The 3dπ level of CH⁶⁺ at R = 3 bohr

An electron in ℝ³ has H = −½Δ − 6/r_A − 1/r_B in atomic units, with A and B fixed 3 apart. In ξ = (r_A+r_B)/3 and η = (r_B−r_A)/3, 3dπ has axial angular momentum m = 1, no node in ξ and one node in η. We enclose the 3dπ eigenvalue E.

Bounds are rounded outwards (lower ones down, upper ones up). Gaps and percentages come from the printed numbers, unless stated otherwise.

At R = 0 the level is the 3d state of charge 7, at −49/18. 2pπ and 3dπ never cross, so at large R they end at −9/2 (n = 2 on A) and −2 (n = 3 on A), 3dπ with parabolic numbers n₁ = 0, n₂ = 1. The multipole series −2 − 1/R − 3/(4R²) + 1/(4R³) estimates −2.407, without proof.

With E = −(2/9)p², 2r_Ar_B(H−E) splits into
X = −∂(ξ²−1)∂ + 1/(ξ²−1) + p²(ξ²−1) − 21ξ on ξ > 1 and Y = −∂(1−η²)∂ + 1/(1−η²) + p²(1−η²) − 15η on |η| < 1.
Let α be X's lowest eigenvalue, and β Y's second. Both grow with p, and they cancel at the p of 3dπ. So any p and λ with α ≥ λ ≥ −β prove E ≥ −(2/9)p², and the reverse inequalities prove the reverse.

For a lower bound take p = 3.3 and λ = −12.6, and put ν = 21/2p = 35/11 and x = 6.6(ξ−1). Expand in Laguerre functions, f = √x e^(−x/2) Σ cₖLₖ⁽¹⁾(x), whose squared norms go as the binomials C(k+1,1). X is the diagonal 13.2(k+1) − ν(ν−1) − 21, plus D†D with D = x d/dx + x/2 − 24/11, minus 3.3/(x+13.2). D†D is a sum of squares that link neighbouring k. The last term is −1/4 plus more squares, since f²x/(x+13.2) is the minimum of (f−d)² + xd²/13.2 over a second series d with coefficients dₖ. Dropping the squares that reach k ≥ 2 can only lower X + 12.6. It leaves a diagonal tail ≥ 24.0 and this form, exact in the proof and rounded here:
−2.392c₀² + 21.62c₁² + (1.682c₀ + 2c₁)² + 0.25(c₀ − d₀)² + 0.5(c₁ − d₁)² + 0.03788(d₀ − d₁)².
Gaussian elimination, here and below on the exact form, gives the pivots 0.288 (d₀), 0.469 (c₀), 0.531 (d₁), 1.87 (c₁). Each negative one counts an eigenvalue under λ, and with no negative pivot, α ≥ −12.6.

On series Σ (2l+1)uₗPₗ⁽¹⁾(η) of associated Legendre functions, Y − 12.6 has the form Σ C(l+1,2)[(2l+1)(l²+l−27.6)uₗ² + 15(l+2)(uₗ−uₗ₊₁)² + 10.89(l+2)(l+3)(uₗ−uₗ₊₂)²/(2l+3)]. Dropping the squares that reach l ≥ 8 leaves a tail ≥ 44.4 and this symmetric 7×7 band matrix:
l | diagonal | to l+1 | to l+2 | pivot
1 | −5.664 | −45 | −26.14 | −5.66
2 | −5.657 | −180 | −93.34 | 352
3 | 218.7 | −450 | −217.8 | 337
4 | 1175 | −900 | −415.8 | 569
5 | 3792 | −1575 | −703.7 | 1181
6 | 8442 | −2520 | – | 3091
7 | 15152 | – | – | 9621
With one negative pivot, β ≥ 12.6 and E ≥ −(2/9)(3.3)² ≥ −2.420.

For an upper bound keep every square, but set the coefficients with k ≥ 2 or l ≥ 8 to zero, which can only raise α and β. At p = 3.27, λ = −12.7 and ν = 350/109, X + 12.7 gives
−2.570c₀² + 21.02c₁² + (1.711c₀ + 2c₁)² + 2(0.7110c₁)² + 0.25(c₀ − d₀)² + 0.5(c₁ − d₁)² + 0.03823(d₀ − d₁)² + 0.1147d₁²,
which is about −0.46 at (d₀, c₀, d₁, c₁) = (5, 6, 0, −1), so α < −12.7. Y − 12.7 gives Σ C(l+1,2)[(2l+1)(l²+l−27.7)uₗ² + 15(l+2)(uₗ−uₗ₊₁)² + 10.6929(l+2)(l+3)(uₗ−uₗ₊₂)²/(2l+3)]:
l | diagonal | to l+1 | to l+2 | pivot
1 | −6.437 | −45 | −25.66 | −6.44
2 | −8.847 | −180 | −91.65 | 306
3 | 210.1 | −450 | −213.9 | 312
4 | 1157 | −900 | −408.3 | 481
5 | 3759 | −1575 | −690.9 | 577
6 | 9485 | −2520 | – | −2584
7 | 20462 | – | – | 31918
With 2 negative pivots, β < 12.7 and E < −2.376.

Keeping N Laguerre and L Legendre terms, and tuning p, gives these bounds on E. The spreads are the distances between the two bounds on α, and on β, at the true p.
N | L | α spread | β spread | lower | upper | gap/(−E) | time
0 | 0 | – | – | −13.2 | none | – | 7 ms
2 | 3 | 0.02 | 11 | −4.79 | −2.05 | 114% | 9 ms
2 | 5 | 0.02 | 2 | −2.73 | −2.36 | 15% | 7 ms
2 | 7 | 0.02 | 0.05 | −2.4012 | −2.3926 | 0.36% | 9 ms
3 | 9 | 1×10⁻⁵ | 0.0002 | −2.393475 | −2.393444 | 0.0013% | 8 ms
3 | 11 | 1×10⁻⁵ | 4×10⁻⁷ | −2.3934468 | −2.3934454 | 5.8×10⁻⁵% | 8 ms
4 | 11 | 8×10⁻⁸ | 4×10⁻⁷ | −2.393445780 | −2.393445724 | 2.3×10⁻⁶% | 7 ms
The first row, with no squares, solves 4p + 10.5/p − 110.25/p² = 30.25. With long cuts but one whole group of squares omitted, the bound is −5.65 without 15(1−η) (136% too low), −4.86 without p²(1−η²) (103% too low), −2.67 without D†D (12% too low) and −2.3984 without the differences of the dₖ (0.21% too low). The estimate −2.407 was 0.57% too low.

Uncertified, the eigenfunctions of X and Y for 3dπ have ⟨ξ⟩ = 1.392, ⟨ξ²⟩ = 2.010, ⟨η⟩ = 0.331 and ⟨η²⟩ = 0.277. So ⟨1/r_A⟩ = (2/3)(1.392 + 0.331)/(2.010 − 0.277) = 0.663, ⟨1/r_B⟩ = (2/3)(1.392 − 0.331)/(2.010 − 0.277) = 0.408. Their unrounded values give ⟨−½Δ⟩ = 1.99 and, by the virial theorem, dE/dR = 0.13.

Changing the number of ξ nodes from 0, cuts that reach a gap of 0.01% before rounding give:
level | ξ, η nodes | p | N | L | E
3dπ | 0, 1 | 3.3 | 3 | 9 | [−2.3935, −2.3934]
4dπ | 1, 1 | 2.5 | 4 | 8 | [−1.3929, −1.3927]
5dπ | 2, 1 | 2.0 | 5 | 8 | [−0.90906, −0.90904]
6dπ | 3, 1 | 1.7 | 6 | 7 | [−0.63945, −0.63939]
7dπ | 4, 1 | 1.5 | 10 | 7 | [−0.47404, −0.47402]
Written as −49/(2(n−δ)²), their midpoints have the quantum defects δ ≈ −0.199, −0.194, −0.191, −0.190 and −0.189.